Carrying a lower bound's operators from one molecule to another: 8 electrons in 6 orbitals of hydrazoic acid with its N2–N3 bond stretched to 2.10 Å

Hydrazoic acid (HN₃, SMILES N=[N+]=[N-], with its heavy atoms numbered from the left), with its N2–N3 bond stretched from 1.12 to 2.10 Å. It lies in the xy plane. Bond lengths in Å: N1–N2 1.19. We keep 8 electrons in 6 atom-centred combinations of RHF/def2-SVP orbitals, and freeze the other 14. They are 1 = sp(N2), 2 = s(N3), 3 = pz(N3), 4 = pz(N1), 5 = pz(N2), 6 = p(N3).

Let a_p and b_p remove an up and a down electron from orbital p, and E_pq = a_p†a_q + b_p†b_q. Then H = Σ h_pq E_pq + ½ Σ (pq|rs) (E_pq E_rs − δ_qr E_ps) is defined by these rounded integrals, with h_pq = h_qp and (pq|rs) = (qp|rs) = (rs|pq). Any others are set to zero. That can drop small repulsion integrals, apart from their mean field, which we add to h. With that and the rounding, this H is only a model of the active space. Energies are in millihartree.
h11 = −3564, h22 = −3728, h33 = −3236, h44 = −2271, h55 = −3117, h66 = −3370, h12 = −37, h16 = 57, h26 = 188, h34 = −1, h35 = −4, h45 = −137
(11|11) = 796, (11|22) = 285, (11|33) = 281, (11|44) = 325, (11|55) = 677, (11|66) = 310, (22|22) = 684, (22|33) = 660, (22|44) = 158, (22|55) = 240, (22|66) = 684, (33|33) = 686, (33|44) = 158, (33|55) = 239, (33|66) = 642, (44|44) = 732, (44|55) = 388, (44|66) = 164, (55|55) = 745, (55|66) = 256, (66|66) = 744
(14|14) = 3, (15|15) = 106, (16|16) = 4, (23|23) = 136, (26|26) = 138, (36|36) = 36, (45|45) = 7
(11|12) = −12, (11|26) = −56, (11|35) = −4, (11|45) = −21, (22|12) = 2, (22|16) = 19, (22|26) = 4, (22|34) = 3, (22|35) = −3, (22|45) = −4, (33|16) = 17, (33|26) = −7, (33|34) = 3, (33|35) = −3, (33|45) = −3, (44|12) = −6, (44|26) = −18, (44|34) = 2, (44|35) = −4, (44|45) = −11, (55|12) = −14, (55|16) = 2, (55|26) = −40, (55|35) = −9, (55|45) = −10, (66|12) = 3, (66|16) = 19, (66|26) = −15, (66|34) = 3, (66|35) = −2, (66|45) = −4
(12|26) = 6, (14|15) = −11, (15|23) = 9, (15|25) = −4, (15|36) = −4, (15|56) = −2, (16|26) = 7, (23|36) = −6, (23|56) = −3, (26|35) = −2

E₀ is the lowest energy of this finite-basis H for 8 electrons with total spin 0. ⟨H⟩ is linear in the moments γ_pq = ⟨E_pq⟩ and Γ(pq|rs) = ⟨E_pq E_rs⟩ − δ_qr γ_ps, the spin-free one- and two-electron reduced density matrices (RDMs). As H is real, we can take the state to be real, with γ_pq = γ_qp and Γ(pq|rs) = Γ(rs|pq) = Γ(qp|sr). Minimizing ⟨H⟩ over all values of the moments that meet a chosen set of necessary conditions is a semidefinite program, and gives a lower bound (the variational 2-RDM method, or bootstrap).

Our operators are the excitations E_pq, the triplet excitations M_pq = √6 b_p†a_q, the singlet pairs S_pq = b_q a_p + b_p a_q, the triplet pairs T_pq = √6 a_q a_p, the hole pairs S† and T†, and c_p = √2 a_p and c†. The square roots only clear fractions. Averaging a state over all directions of its spin leaves γ and Γ unchanged, so we always do so, for trial states too. Then γ and Γ determine the averages of our operators' products. Normal ordering gives
⟨E_pq†E_rs⟩ = δ_pr γ_qs + Γ(qp|rs)
⟨T_pq†T_rs⟩ = Γ(pr|qs) − Γ(ps|qr)
For holes, add 2δ_pq w_rs + 2δ_rs w_pq − δ_ps w_rq − δ_rq w_ps to each Γ(pq|rs), where w = δ − γ.

The N-representability conditions that we impose are:
- Sum rules, two for the number of electrons and one for the total spin: Σ γ_pp = 8, Σ_r Γ(pq|rr) = 7γ_pq and Σ_r Γ(pr|rq) = −2γ_pq.
- Box bounds: 0 ≤ γ_pp ≤ 2, 0 ≤ Γ(pp|qq) ≤ 4, and any other γ is within ±1 and Γ within ±2.
- ⟨A†A⟩ ≥ 0 for each single operator A above.
- The square O†O has ⟨O†O⟩ ≥ 0 for every real combination O of the operators in a chosen basis, so that their moment matrix ⟨A†B⟩ is positive semidefinite. It has a block for each type of operator, and the constant 1 counts as type E. Complete blocks give the P (S, T), Q (S†, T†) and G (E, M) conditions.

This H is small enough to diagonalize, so we do that first. To make a trial state, we take the main kets of the exact lowest state, and optimize and round their amplitudes. This trial state, which we don't normalize, gives an upper bound. In its kets, pq creates the singlet pair a_p†b_q† + a_q†b_p†, and pp creates a_p†b_p†.
ψ = 100|11 22 33 45⟩ + 75|11 22 33 44⟩ + 56|11 22 33 55⟩ − 22|16 22 33 45⟩ − 20|11 22 45 66⟩ − 16|11 22 44 66⟩ − 14|16 22 33 55⟩ − 13|16 22 33 44⟩ − 11|11 22 55 66⟩ − 10|11 22 34 55⟩ − 10|11 33 45 66⟩ + 9|11 22 35 44⟩ − 8|11 33 44 66⟩ − 8|22 33 44 55⟩ − 6|11 33 55 66⟩ + 6|16 22 34 55⟩ − 4|16 22 35 44⟩ + 3|22 33 45 66⟩ − 2|15 22 33 46⟩ + 2|22 33 55 66⟩ + 2|22 44 55 66⟩ − |11 26 33 44⟩ + |11 26 33 55⟩ + |11 34 55 66⟩ − |11 35 44 66⟩ − |12 33 45 66⟩ + |22 33 44 66⟩ − |22 34 55 66⟩
Its energy is U ≈ −16099.430, and its correlation energy, counted from the determinant of its most occupied natural orbitals, is 62. The orbitals hold 1.91, 1.98, 1.91, 1.09, 0.93 and 0.17 electrons, each rounded separately. By the gap we mean U minus the lower bound, and by a gain or loss a rise or fall of the lower bound. We also solve with complete blocks beforehand, and use that bound and E₀ to judge our progress and decide when to stop.

We start from 36 operators, and add 40 by a quick search that, after each solve, takes the candidate with the highest estimated gain per operator. That gives this basis:
Complete blocks: S, T
Block E: 1, E11, E15, E21, E23, E26, E33, E44, E55, E61, E63, E66
Block M: M25, M65
Block S†: all but S23†, S24†, S34†, S36†, S46† and S56†
Block T†: T12†, T14†, T15†, T16†, T23†, T24†, T26†, T35†
Block c†: c1†, c2†, c6†
The bound is then −16174.6.

At each step we look for single operators or small groups that would rule out the current minimizer, and shortlist them, mainly by cheap estimates that use ψ. We try each candidate by solving again, and keep the one that raises the bound most per operator. Those that we show or work through are picked afterwards: the winner, and a sample that favours large gains and violations. Choices are made before rounding, and ties or very near ties are broken arbitrarily. Gains, losses and computed bounds follow from the rounded gaps, so a very small gain or loss shows as zero. Moments, matrix entries, weights and other diagnostics are each rounded from unrounded values, so they can disagree in the last digits, or show as zero when small. Numbers are computed in floating point unless they are called proved. Proved bounds are rounded outwards, and the windows between them come from the printed numbers, as do percentages. By the minimizer we mean the optimal moments, taken near their analytic centre if they aren't unique.

In tables, O combines the new operators, and perhaps some already in the basis, so that its square has a negative average at the minimizer.

Steps 1 to 16, showing only what we keep:
step | gap | add | O | ⟨O†O⟩ | in ψ | gain
1 | 75.2 | E16 | E16 + 0.6 E11 − 0.6 E33 + 0.6 E55 | −0.65 | 0.22 | 27.9
2 | 47.3 | S56† | S15† − 0.5 S56† | −0.27 | 0.10 | 6.7
3 | 40.6 | E53 | E26 − 0.6 E53 | −0.48 | 0.39 | 4.8
4 | 35.8 | E35 | E35 − 0.7 E16 − 0.5 E11 + 0.5 E44 | −0.34 | 0.16 | 6.7
5 | 29.08 | T36† | T24† − T36† | −0.54 | 0.065 | 3.42
6 | 25.66 | E12 | E26 + 0.5 E12 − 0.2 E55 + 0.1 E44 | −0.027 | 0.032 | 2.75
7 | 22.91 | T56† | T15† − 0.6 T14† + 0.4 T56† | −0.36 | 0.028 | 2.52
8 | 20.39 | E34 | E21 + 0.9 E34 | −0.69 | 0.072 | 1.82
9 | 18.57 | E62 | E12 + 0.8 E34 − 0.2 E61 − 0.2 E62 | −0.047 | 0.10 | 1.37
10 | 17.20 | S36† | S25† − S36† | −0.42 | 0.026 | 1.43
11 | 15.77 | S46† | S14† − 0.4 S46† | −0.13 | 0.022 | 1.66
12 | 14.11 | T13† | T13† − 0.7 T14† | −0.14 | 0.025 | 1.52
13 | 12.59 | S34† | S11† − S34† | −0.75 | 0.080 | 1.02
14 | 11.57 | T25† | T23† + 0.9 T25† | −0.21 | 0.019 | 1.01
15 | 10.56 | E54 | E16 + 0.6 E11 − 0.6 E44 − 0.6 E54 + 0.5 E55 | −0.13 | 0.091 | 0.68
16 | 9.88 | E45 | E44 + 0.9 E16 − 0.8 E45 − 0.5 E66 | −0.13 | 0.12 | 2.41

With 16 operators added, the gap is 7.47. We stop here, and accept this gap against the 3.78 that complete blocks would leave. We try removing each operator in turn, and drop 33 that add little. We keep these, with a gap of 8.02:
Block E: 1, E11, E12, E16, E21, E26, E33, E34, E35, E44, E45, E53, E54, E55, E61, E62, E66
Block S: all but S13, S14, S15, S22, S23, S24, S25, S26 and S36
Block S†: all but S23† and S24†
Block T†: all but T14†, T34†, T45† and T46†

The dual solution is a certificate: it writes ⟨H⟩ as the bound plus nonnegative terms, such as weighted squares. A term's slack is its value in ψ, so the slacks add up to the gap and show where the bound, or ψ, falls short. In a tight certificate, an operator's square can therefore have a large weight only if the operator nearly annihilates ψ. A certificate's split into squares isn't unique, so squares that we quote in different places can come from different splits.

The sum-of-squares certificate for the conditions that we chose, rounded to rational numbers and verified in exact arithmetic, proves E₀ ≥ −16107.45. These are some of its main squares:
weight | operator | slack
323 | E55 + 0.73 E11 + 0.57 E44 − 2.84 + … | 1.1
186 | E44 − 0.39 E45 + 0.34 E11 − 1.57 + … | 0.6
73 | S44† + 0.5 S45† − 0.07 S55† − 0.04 S16† + … | 0.1
38 | S45 − 0.85 S44 − 0.62 S55 − 0.11 S11 + … | 0.5
The sum E44 + E55 counts the electrons in pz(N1) and pz(N2) together, and that number fluctuates much less than its parts: its variance is 0.025 in ψ, against 0.31 for E55 alone.
The operator E44 − 1.1 E45 takes an electron from the antibonding combination of pz(N1) and pz(N2), φ4 − 1.1φ5 (where φ_p is orbital p), which holds only 0.11 electrons. So its square averages to only 0.30 in ψ, against 1.5 for E44 alone.
The operator S44† + 0.9 S45† puts an electron into the bonding combination of pz(N1) and pz(N2), φ4 + 0.9φ5, which already holds 1.92 electrons. So its square averages to only 0.15 in ψ, against 0.44 for S44† alone.

With the trial state, we have proved −16107.45 ≤ E₀ ≤ −16099.43, a window of 8.02, or 13% of ψ's correlation energy. Our earlier diagonalization gave E₀ ≈ −16100.00, so the lower bound is off by 7.45 and the upper by 0.57.

The next molecule: Fe(CN)₂H₂²⁻, tetrahedral at the metal. Its heavy atoms lie in the xz plane. Bond lengths in Å: C2–N3 1.17. We keep 8 electrons in 6 atom-centred combinations of RHF/def2-SVP orbitals, and freeze the other 48. They are 1 = py(N3), 2 = sp(C2), 3 = dyz(Fe), 4 = s(Fe), 5 = sp(N3), 6 = py(C2). We choose molecules whose active orbitals, when localized, have the same pattern of σ and π bonds, if any. We number each one's orbitals to match the last as well as we can, by their integrals and mean-field density, and carry each operator over by those numbers. H now has these integrals:
h11 = −2640, h22 = −2792, h33 = −2438, h44 = −1060, h55 = −2756, h66 = −2482, h13 = −1, h16 = −126, h24 = −304, h25 = 29, h36 = 12, h45 = −33
(11|11) = 721, (11|22) = 299, (11|33) = 171, (11|44) = 163, (11|55) = 636, (11|66) = 374, (22|22) = 671, (22|33) = 347, (22|44) = 261, (22|55) = 257, (22|66) = 550, (33|33) = 879, (33|44) = 323, (33|55) = 153, (33|66) = 263, (44|44) = 269, (44|55) = 148, (44|66) = 225, (55|55) = 742, (55|66) = 314, (66|66) = 615
(12|12) = 3, (15|15) = 84, (16|16) = 8, (23|23) = 2, (24|24) = 10, (26|26) = 73, (34|34) = 6, (46|46) = 5, (56|56) = 4
(11|13) = −4, (11|16) = −11, (11|24) = 13, (11|25) = −5, (11|36) = 4, (11|45) = 5, (22|16) = −20, (22|24) = 19, (22|25) = 7, (22|45) = −2, (33|13) = −5, (33|16) = −9, (33|24) = 18, (33|25) = 5, (33|36) = 14, (33|45) = −5, (44|16) = −4, (44|25) = 2, (44|45) = −4, (55|13) = −4, (55|16) = −19, (55|24) = 11, (55|25) = −3, (55|36) = 4, (55|45) = 7, (66|16) = −8, (66|24) = 13, (66|36) = 5
(12|15) = −7, (12|26) = −10, (12|56) = 2, (15|26) = 7, (15|46) = 3, (15|56) = −10, (23|26) = −4, (23|34) = 2, (26|34) = −5, (26|46) = 6, (26|56) = −8, (34|46) = −3

As before, we first diagonalize H, solve with complete blocks, and make a trial state:
ψ = 500|16 22 33 55⟩ + 466|11 22 33 55⟩ + 279|22 33 55 66⟩ + 146|16 24 33 55⟩ + 117|11 24 33 55⟩ + 89|24 33 55 66⟩ − 49|11 22 36 55⟩ + 46|13 22 55 66⟩ − 34|11 33 55 66⟩ + 33|16 33 44 55⟩ + 28|11 22 33 45⟩ + 25|16 22 33 45⟩ − 24|11 22 33 66⟩ + 24|11 33 44 55⟩ + 22|33 44 55 66⟩ + 17|13 24 55 66⟩ − 16|11 24 36 55⟩ + 12|22 33 45 66⟩ − 9|11 25 33 66⟩ − 8|11 24 33 66⟩ − 7|16 25 33 44⟩ − 6|11 25 33 44⟩ + 6|14 26 33 55⟩ − 5|11 33 45 66⟩ + 5|13 44 55 66⟩ − 4|11 36 44 55⟩ − 4|25 33 44 66⟩ − 3|11 22 36 45⟩ − 2|11 33 44 66⟩ + 2|13 22 45 66⟩
Its energy is U ≈ −11538.170, and its correlation energy, counted from the determinant of its most occupied natural orbitals, is 27. The orbitals hold 1.17, 1.85, 1.99, 0.15, 1.99 and 0.85 electrons.

With the same 59 operators, the bound is −12122 and the gap is 584. This is what removing some of them would lose, for the last H and for this one:
operator | loss before | loss now
E35 | 5.12 | 0
E62 | 0.56 | 17
S16 | 1.24 | 0
S34 | 0.81 | 68
S55 | 6.58 | 0
S56 | 0.15 | 0
S15† | 18.12 | 39
S22† | 290.6 | 54
S26† | 36.2 | 35
T24† | 0.20 | 0

Step 1. The gap is 584. We try 31 candidates.
Slack in each block or other part of the certificate, leaving out any that rounds to zero: box bounds 466, single operators 53, E 18, S 11, S† 28, T† 8.
Terms with most slack, taking at most one from each block: 378(1 − γ24) has 185; 40(2 + Γ(11|25)) has 79; 38(2 − Γ(24|44)) has 75.
The off-diagonal moments that lower the minimizer's energy most, relative to ψ, are γ24 = 1 (0.51 in ψ; coefficient −608 in ⟨H⟩, counting every term with this moment), Γ(24|33) = −2 (1.02 in ψ; coefficient 36 in ⟨H⟩) and γ25 = −1.00 (−0.03 in ψ; coefficient 58 in ⟨H⟩).
As a check, we then solve for each operator not yet in block E, with these gains: E13 → 33; E14 → 17; E15 → 23; E22 → 0; E23 → 78; E24 → 352; E25 → 104; E31 → 44; E32 → 46; E36 → 44; E41 → 8; E42 → 132; E43 → 3; E46 → 36; E51 → 81; E52 → 92; E56 → 81; E63 → 18; E64 → 24; E65 → 14.
And for each not yet in block S: S13 → 31; S14 → 116; S15 → 72; S22 → 1; S23 → 6; S24 → 115; S25 → 134; S26 → 159; S36 → 37.
And for each not yet in block S†: S23† → 49; S24† → 96.
And for each not yet in block T†: T14† → 1; T34† → 13; T45† → 92; T46† → 1.
The best of these is also the best of our candidates. We keep E24, which moves an electron from s(Fe) to sp(C2). To see why E24 and the constant go together, note that E24|16 24 33 55⟩ = 2 |16 22 33 55⟩ and E24|14 26 33 55⟩ = −|16 22 33 55⟩. In ψ, |16 24 33 55⟩, |14 26 33 55⟩ and |16 22 33 55⟩ have amplitudes 146, 6 and 500, so they cancel in E24 − 0.57. Its square averages to 0.020 in ψ, against 0.28 for E24 alone. The new certificate has E24 in the square of E24 − 0.07 E44 − 0.03 E66 − 0.7 + …, with weight 268, and its cross terms with E24 supply −378 of the coefficient −608 of γ24 in ⟨H⟩.

Step 2. The gap is 232.4. We try 30 candidates, and show 14.
Slack by part: box bounds 156, single operators 5, E 32, S 12, S† 24, T† 3.
Terms with most slack: 44(1 + γ25) has 43; 21(2 + Γ(25|66)) has 42; 14(2 + Γ(12|23)) has 28.
(a) The minimizer has Γ(14|65) = 2.00 (0.00 in ψ; coefficient 0 in ⟨H⟩) and Γ(15|64) = −2 (0.00 in ψ; coefficient 6 in ⟨H⟩). For A = T16† and B = T45†,
⟨A†A⟩ = 6 − 3γ11 − 3γ66 + Γ(11|66) − Γ(16|61) = 0.00
⟨A†B⟩ = Γ(14|65) − Γ(15|64) = 4.00, ⟨B†B⟩ = 6 − 3γ44 − 3γ55 + Γ(44|55) − Γ(45|54) = 0
So O = A − B has ⟨O†O⟩ = −8.0, against less than 0.01 in ψ.
Adding T45† would constrain γ25 and Γ(15|64), whose box-bound terms have slack 43 + 12 = 55. It gains 97.1.
(b) The minimizer has Γ(12|23) = −2 (−0.09 in ψ; coefficient 0 in ⟨H⟩), γ22 = 1.69, Γ(12|21) = −0.91 and Γ(23|32) = −1.64. For O = E32 + 0.8 E12,
⟨O†O⟩ = [γ22 + Γ(23|32)] + 0.64[γ22 + Γ(12|21)] + 1.6Γ(12|23) = 0.05 + 0.50 − 3.20 = −2.65, against 0.36 in ψ.
Adding E32 would constrain γ25 and Γ(12|23), whose box-bound terms have slack 43 + 28 = 71. It gains 147.3.
(c) The minimizer has Γ(25|66) = −2 (−0.02 in ψ; coefficient 0 in ⟨H⟩), γ55 = 1.99, γ66 = 0.86, Γ(25|52) = −1.69 and Γ(66|66) = 0.21. For O = E25 + 0.8 E66,
⟨O†O⟩ = [γ55 + Γ(25|52)] + 0.64[γ66 + Γ(66|66)] + 1.6Γ(25|66) = 0.30 + 0.68 − 3.20 = −2.22, against 0.80 in ψ.
Adding E25 would constrain γ25 and Γ(25|66), whose box-bound terms have slack 43 + 42 = 85. It gains 91.4.
Gains from other candidates: E13 → 29.0; E13, E25 and E52 → 123.0; E23 → 128.8; E31 → 47.3; E52 → 87.1; M26 and M56 → 80.4; S15 → 54.6; S24 → 52.9; S26 → 83.2; S23† → 142.6; S24† → 127.1.
We keep E32, which moves an electron from sp(C2) to dyz(Fe). Note that E32|13 22 55 66⟩ = E62|16 22 33 55⟩. These kets have amplitudes 46 and 500 in ψ, so they cancel in E32 − 0.092 E62. Its square averages to 0.00024 in ψ, against 0.011 for E32 alone. The new certificate has E32 in the square of E32 + 0.18 E34 − 0.16 E35 − 0.08 E62 + …, with weight 265.

Step 3. The gap is 85.1. We try 31 candidates, and show 6.
Slack by part: box bounds 44, single operators 1, E 19, S 2, S† 10, T† 9.
add | O | ⟨O†O⟩ | in ψ | gain
E64 | E26 + E64 | −3.7 | 0.13 | 25.1
S24 | S24 + S66 | −7.0 | 0.68 | 41.1
S24† | S33† + 0.9 S24† | −6.8 | 0.22 | 65.2
T14† | T26† + 0.9 T56† + 0.6 T14† | −0.70 | 0.18 | 20.4
T45† | T16† − T45† | −8.0 | <0.01 | 28.0
c2†, c5† | c5† − 0.7 c2† | −0.24 | 0.043 | 11.0
We keep S24†, which puts a singlet pair into sp(C2) and s(Fe). Note that S24†|16 24 33 55⟩ = −S44†|16 22 33 55⟩ and S24†|14 26 33 55⟩ = 0.5 S44†|16 22 33 55⟩. In ψ, |16 24 33 55⟩, |14 26 33 55⟩ and |16 22 33 55⟩ have amplitudes 146, 6 and 500, so they cancel in S24† + 0.29 S44†. Its square averages to 0.0049 in ψ, against 0.27 for S24† alone. The new certificate has S24† in the square of S22† + 0.8 S24† − 0.66 S45† + 0.12 S44† + …, with weight 69, and its cross terms with S24† supply −246 of the coefficient −608 of γ24 in ⟨H⟩.

Steps 4 to 10, showing only what we keep:
step | gap | add | O | ⟨O†O⟩ | in ψ | gain
4 | 19.91 | T45† | T16† − T45† | −8.0 | <0.01 | 12.12
5 | 7.79 | T46† | T26† + 0.6 T12† + 0.4 T46† | −0.20 | 0.002 | 3.04
6 | 4.75 | S22 | S44 − 0.1 S45 − 0.06 S22 | −0.012 | 0.0004 | 1.34
7 | 3.41 | T14† | T23† − 0.4 T14† + 0.4 T46† | −0.090 | 0.041 | 0.84
8 | 2.568 | S23† | S23† − 0.7 S12† − 0.4 S14† | −0.074 | 0.017 | 0.449
9 | 2.119 | S24 | S24 − 0.9 S66 + 0.5 S16 − 0.3 S22 | −0.19 | 0.018 | 0.171
10 | 1.948 | E42 | E24 + 0.7 E44 − 0.58 E11 + 0.32 E16 − 0.2 E61 − 0.12 E42 | −0.0020 | 0.0039 | 0.175

With 10 operators added, the gap is 1.773. We stop here to keep the program small. We try removing each operator in turn, and drop 13 that add little. We keep these, with a gap of 1.854:
Complete blocks: S†
Block E: 1, E11, E16, E24, E32, E33, E34, E42, E44, E54, E55, E61, E62, E66
Block S: S11, S16, S22, S24, S44, S55, S66
Block T†: all but T34†

The sum-of-squares certificate for the conditions that we chose, rounded to rational numbers and verified in exact arithmetic, proves E₀ ≥ −11540.025. These are some of its main squares:
weight | operator | slack
259 | S26† + 0.27 S46† − 0.1 S56† − 0.05 S12† + … | 0.06
81 | E11 − 0.65 E16 − 0.44 E66 − 1.42 + … | 0.12
53 | S16 − 0.71 S66 − 0.65 S11 − 0.06 S22 + … | 0.23
46 | T26† + 0.36 T46† − 0.1 T14† + 0.07 T12† + … | 0.04
Note that S26†|16 24 33 55⟩ = −S46†|16 22 33 55⟩ and S26†|14 26 33 55⟩ = 2 S46†|16 22 33 55⟩. In ψ, |16 24 33 55⟩, |14 26 33 55⟩ and |16 22 33 55⟩ have amplitudes 146, 6 and 500, so they cancel in S26† + 0.27 S46†. Its square averages to 0.00045 in ψ, against 0.072 for S26† alone.

With the trial state, we have proved −11540.025 ≤ E₀ ≤ −11538.170, a window of 1.855, or 6.9% of ψ's correlation energy. Our earlier diagonalization gave E₀ ≈ −11538.266, so the lower bound is off by 1.759 and the upper by 0.096.

Here is a summary, with the gap that each H has if we give it the final basis, or complete blocks:
molecule | gap at first | added | dropped | kept | gap then | with the final basis | with complete blocks
1 | 75.2 | 16 | 33 | 59 | 8.02 | 71.3 | 3.78
2 | 584 | 10 | 13 | 56 | 1.854 | 1.854 | 0.330